Sum-rule bounds on the π polarizability of pyrazinium

Pyrazinium, C₄H₅N₂⁺, is the planar ring NH–CH–CH–N–CH–CH, numbered 1 to 6 in that order. The ring atoms lie on a circle in the yz plane, with z pointing from its centre to N1 and numbers increasing from +z towards +y, and outside bonds are radial. Its bonds, and their symmetric copies, are N1–C2 = 1.34, C2–C3 = 1.40, C3–N4 = 1.33, N–H = 1.01 and C–H = 1.09 Å. Ĥ is the Coulomb Hamiltonian of 6 π electrons (36 more are frozen) in 6 orbitals: π₁² π₂² π₃² of Hartree–Fock (RHF) in cc-pVDZ, and the 3 virtual π combinations closest to the STO-3G space. Its rounded integrals define a finite-basis problem, not the continuum one. Energies are in Eh, with totals counted from E(RHF) = −263.053 Eh. The Fock levels are π₁ −0.824 (48% on N1), π₂ −0.671 (42% on N4), π₃ −0.569 (27% each on C2 and C6), π₄ −0.073 (29% on N4), π₅ −0.003 (27% each on C3 and C5) and π₆ 0.200. Percentages are uncertified weights of orbitals on atoms and, below, of vectors in excitations i → a of the RHF determinant (only the largest are listed).

ψ is the lowest of 95 ¹A₁ states (in C₂v). An excited state n, at ω above it, has strength s = |⟨n|Y|ψ⟩|², where Y sums the electrons' coordinates. Bound α_yy = 2Σs/ω, and likewise α_zz, in atomic units, from the sums m_k = Σsωᵏ, which are expectation values in ψ, and a sharp floor under ω. Bounds are rounded outwards. Widths are taken from the printed bounds; other table entries, intermediate steps and diagnostics use unrounded values.

Y takes ψ into 80 excited ¹B₂ states, as 61% π₃ → π₄ and 27% π₂ → π₅. The lowest (62% π₃ → π₄) has ω ≥ Δ = 0.232. Both ψ and Δ come from an untimed diagonalization, and are then verified. The sums are m₀ = 4.39353, m₁ = 1.79793, m₂ = 0.796403 and m₃ = 0.386560. Putting every ω at Δ gives Unsöld's α_yy ≤ 2m₀/Δ = 8.7871/0.232 ≈ 37.9. The mean is a₁ = m₁/m₀ = 0.40922, so by convexity α_yy ≥ 8.7871/0.40922 ≈ 21.4. With the variance b₁² = m₂/m₀ − a₁² ≈ 0.01380, the worst case is a 2×2 matrix with elements a₁, b₁ and a* that has one level at Δ. That needs a* = 0.232 + 0.01380/(0.40922 − 0.232) ≈ 0.3099, so α_yy ≤ 8.7871/(0.40922 − 0.01380/0.3099) ≈ 24.1. From m₃ the true element is a₂ ≈ 0.5909, and 8.7871/(0.40922 − 0.01380/0.5909) ≈ 22.77 is a lower bound again. In general the sums through m_2k fix k Lanczos steps, and α_yy = 2m₀/(a₁ − b₁²/(a₂ − b₂²/…)). As the derivatives of 1/ω alternate in sign, this is too low when cut off after a_k (Gauss), and too high when closed by the a* that puts a pole at Δ (Radau):
k | a_k | b_k | a* | α_yy ≥ | ≤ | width/middle
1 | 0.4092 | 0.1175 | 0.3099 | 21.4 | 24.1 | 12%
2 | 0.5909 | 0.3607 | 0.6949 | 22.77 | 23.44 | 2.9%
3 | 0.8623 | 0.3397 | 0.9211 | 23.25 | 23.38 | 0.56%
4 | 1.260 | 0.4649 | 0.8702 | 23.337 | 23.363 | 0.11%
5 | 1.188 | 0.5438 | 1.163 | 23.3542 | 23.3602 | 0.026%

The 5 steps take 0.6 ms. At k = 2, Gauss puts the rounded strengths 3.540 at 0.352 and 0.853 at 0.649, and Radau 0.944 at 0.232, 3.378 at 0.446 and 0.072 at 1.017. The uncertified spectrum's main lines are 0.839 at 0.232 (62% π₃ → π₄), 0.491 at 0.365 (25% π₃² → π₄ π₅) and 2.69 at 0.440 (42% π₂ → π₅). Radau's pole at Δ gives 35% of its bound, and the real level 31% of α_yy. The upper side has 11% of the unrounded slack. The oscillator strengths sum to 2m₁ = 3.60, against 6 active electrons.

Z takes ψ into 94 excited ¹A₁ states, as 50% π₃ → π₅ and 39% π₂ → π₄. The lowest (34% π₃ → π₅) has ω ≥ Δ = 0.349. Here m₀ = 4.041, so α_zz ≤ 8.082/0.349 ≈ 23.2, and then:
k | a_k | b_k | a* | α_zz ≥ | ≤ | width/middle
1 | 0.4332 | 0.08243 | 0.4297 | 18.65 | 19.37 | 3.8%
2 | 0.7773 | 0.2594 | 0.5425 | 19.040 | 19.115 | 0.39%
3 | 1.016 | 0.3500 | 0.6079 | 19.076 | 19.087 | 0.058%

By each table's last row, the difference α_yy − α_zz lies in [4.2672, 4.2842], and its sign is settled at k = 1. At a frequency ν < 0.232, 2/ω becomes 1/(ω − ν) + 1/(ω + ν). At k = 5, the ν² coefficient of α_yy lies in [219.5, 220.9], and α_yy(ν) in:
ν | k = 1 | k = 2 | k = 5
0.07 | [22.1, 25.6] | [23.63, 24.63] | [24.505, 24.521]
0.14 | [24.3, 31.9] | [26.6, 29.8] | [29.28, 29.41]
0.21 | [29.1, 79.5] | [34.2, 64.7] | [55.6, 61.3]